Six neutrons in the 0k17/2 shell with a Gaussian force: bounds on the lowest I = 1 level

Six neutrons occupy one j = 17/2 orbit, a finite basis of 18 states. In MeV,
H = −2 n₀ − 1.75 n₂ − 1.35 n₄ − 1.01 n₆ − 0.79 n₈ − 0.67 n₁₀ − 0.62 n₁₂ − 0.66 n₁₄ − 0.9 n₁₆,
where n_J counts the pairs of angular momentum J = 0, 2, …, 16. The pair energies come, scaled and rounded, from an attraction ∝ exp(−r²/μ²) that is the same in all partial waves, with μ = 1.5 in units of the oscillator length. Bound E, the lowest of the four levels with total spin I = 1.

Bounds are rounded outwards (lower ones down, upper ones up), and the certificate's collected terms down. Gaps and percentages come from the printed numbers.

⟨H⟩ depends only on the mean n_J ≥ 0, so minimizing it under any conditions that every state obeys bounds E from below. There are 6·5/2 = 15 pairs, so E ≥ 15·(−2) = −30. Written as a sum over pairs, I² fixes X = 6 n₂ + 20 n₄ + 42 n₆ + 72 n₈ + 110 n₁₀ + 156 n₁₂ + 210 n₁₄ + 272 n₁₆ at I(I + 1) + 6·4·j(j + 1) = 2 + 1938 = 1940. These sum rules give −22.16, at n₀ = 535/68 and n₁₆ = 485/68.

The square of the rank-k multipole operator (k = 2, …, 17) can't be negative. Recoupled into pairs, it is G_k = 6 + 2 Σ R_k(J) n_J ≥ 0, with R_k(J) = −18{17/2 17/2 J; 17/2 17/2 k} (a 6j symbol). With v particles unpaired (the seniority), the quasi-spin Casimir gives n₀ = (6 − v)(14 − v)/36. Only v = 6 occurs here, so n₀ = 0.

Of these 17 inequalities the minimum violates nine. Each step imposes the violated one that raises the bound most. Only the closest runners-up are named, and bounds come from the unrounded minima.
1. G₃ = 6 − (9044 n₀ + 7091 n₂ + 3241 n₄ − 994 n₆ − 3766 n₈ − 3595 n₁₀ − 329 n₁₂ + 3640 n₁₄ + 1904 n₁₆)/4522 is −12.7 there. Imposing G₃ ≥ 0 gives E ≥ −17.31, at n₀ ≈ 3.99, n₈ = 211/40 and n₁₆ ≈ 5.74. In its place, G₁₇ (which was −9.7) would give −17.57, G₅ (which was −16) would give −18.22 and n₀ ≤ 0 would give −20.34.
2. G₁₇ ≈ 6 − 2 n₀ − 1.4316 n₂ − 0.6507 n₄ − 0.1839 n₆ − 0.0311 n₈ − 0.003 n₁₀ − 0.0001 n₁₂ − 3×10⁻⁶ n₁₄ − 2×10⁻⁸ n₁₆ is −2.14 there. Imposing G₁₇ ≥ 0 gives E ≥ −16.87, at n₀ ≈ 2.39, n₄ ≈ 0.0596, n₆ ≈ 6.41 and n₁₆ ≈ 6.14. In its place, G₅ (which was −7.3) would give −16.92, G₇ (which was −7.6) would give −16.93 and n₀ ≤ 0 would give −16.97.
3. Imposing n₀ ≤ 0 gives E ≥ −16.81, at n₂ ≈ 3.73, n₆ ≈ 3.25, n₈ ≈ 2.01 and n₁₆ ≈ 6.02. In its place, G₇ (which was −2.5) would give −16.82.
4. G₅ ≈ 6 − 2 n₀ − 0.983 n₂ + 0.4206 n₄ + 0.8345 n₆ + 0.0042 n₈ − 0.7209 n₁₀ − 0.0181 n₁₂ + 0.707 n₁₄ − 0.9303 n₁₆ is −0.55 there. Imposing G₅ ≥ 0 gives E ≥ −16.79, at n₂ ≈ 3.58, n₆ ≈ 3.76, n₈ ≈ 1.61 and n₁₆ ≈ 6.05.
Now all 17 hold, and G₁₇ is no longer tight. For a certificate, subtract the conditions with rounded multipliers, collect terms, and give all 15 pairs the lowest coefficient:
H ≥ H − 0.3335 G₃ − 0.05027 (−n₀) − 0.04444 G₅ − 0.001749 (X − 1940)
≥ 1.1254 − 1.1939 n₀ − 1.1939 n₂ − 1.1647 n₄ − 1.1939 n₆ − 1.1939 n₈ − 1.0955 n₁₀ − 0.9164 n₁₂ − 0.7903 n₁₄ − 1.1940 n₁₆
≥ 1.1254 − 15·1.1940 ≥ −16.79.
Leaving out one group at a time, the linear program falls to −19.91 without the odd-rank G_k and to −16.82 without seniority, and can spare the even-rank G_k.

Trial states in this sector bound E from above. The best I = 1 vector in 668 determinants (0.1 s), with n_J ≈ 0, 0.86, 2.01, 1.54, 1.90, 1.37, 2.54, 2.53, 2.26, gives E ≤ −13.45. (A state of greatest G₂ does as well, to two decimals.) The best vector's excess of 3.34 MeV over −16.79 comes from the certificate's terms (multiplier times value in the unrounded state), led by 0.3335·3.42 for G₃ (34%), 0.4037·2.53 for n₁₄ (31%), 0.2776·2.54 for n₁₂ (21%), 0.04444·5.94 for G₅ (8%) and 0.0985·1.37 for n₁₀ (4%).

For O of the form a†a†a† (T1) or a†a†a (T2), the three-body terms of O†O + OO† ≥ 0 cancel, which leaves 46 matrix conditions on the n_J, of size ≤ 9. Step 4 violates 21, above all T2 at rank 11/2. That one implies −50 n₀ − 12 n₂ + 48 n₄ + 47 n₆ + 15 n₈ + 6 n₁₀ + 20 n₁₂ + 90 n₁₄ − 60 n₁₆ ≥ 0, where step 4 has −205, and this cut alone gives −16.32. With all 46, a minimum (uncertified) has n_J ≈ 0, 2.42, 1.45, 2.31, 1.67, 0.97, 0.26, 1.26, 4.66.
conditions | E ≥ | gap | time
sum rules | −22.16 | 957% | <1 ms
linear program | −16.79 | 367% | 1 ms
+ T1 | −16.79 | 367% | 20 ms
+ T2 | −15.69 | 246% | 70 ms
Gaps to the upper bound are shares of the 0.91 MeV of binding below −12.54, the mean energy of all states. So −15.69 ≤ E ≤ −13.45 MeV, with the lower bound from the T2 row, whose own certificate isn't printed.

Nearby spins have these numbers of levels, two lower bounds and upper bound.
I | levels | linear program | + T1, T2 | E ≤
0 | 8 | −16.82 | −15.80 | −15.68
1 | 4 | −16.79 | −15.69 | −13.45
2 | 16 | −16.81 | −15.77 | −15.59
3 | 14 | −16.80 | −15.70 | −14.74
4 | 26 | −16.78 | −15.73 | −15.46
5 | 21 | −16.77 | −15.66 | −14.62
6 | 34 | −16.75 | −15.67 | −15.29
7 | 28 | −16.72 | −15.59 | −14.53
The ground state lies at or below −15.68. Run on all 36 possible spins, listed or not, the linear program leaves I ≤ 21 for it, the least bound among the rest being −15.57 at I = 22. Adding T1 and T2 leaves I ≤ 4, the least bound among the rest being −15.67 at I = 6.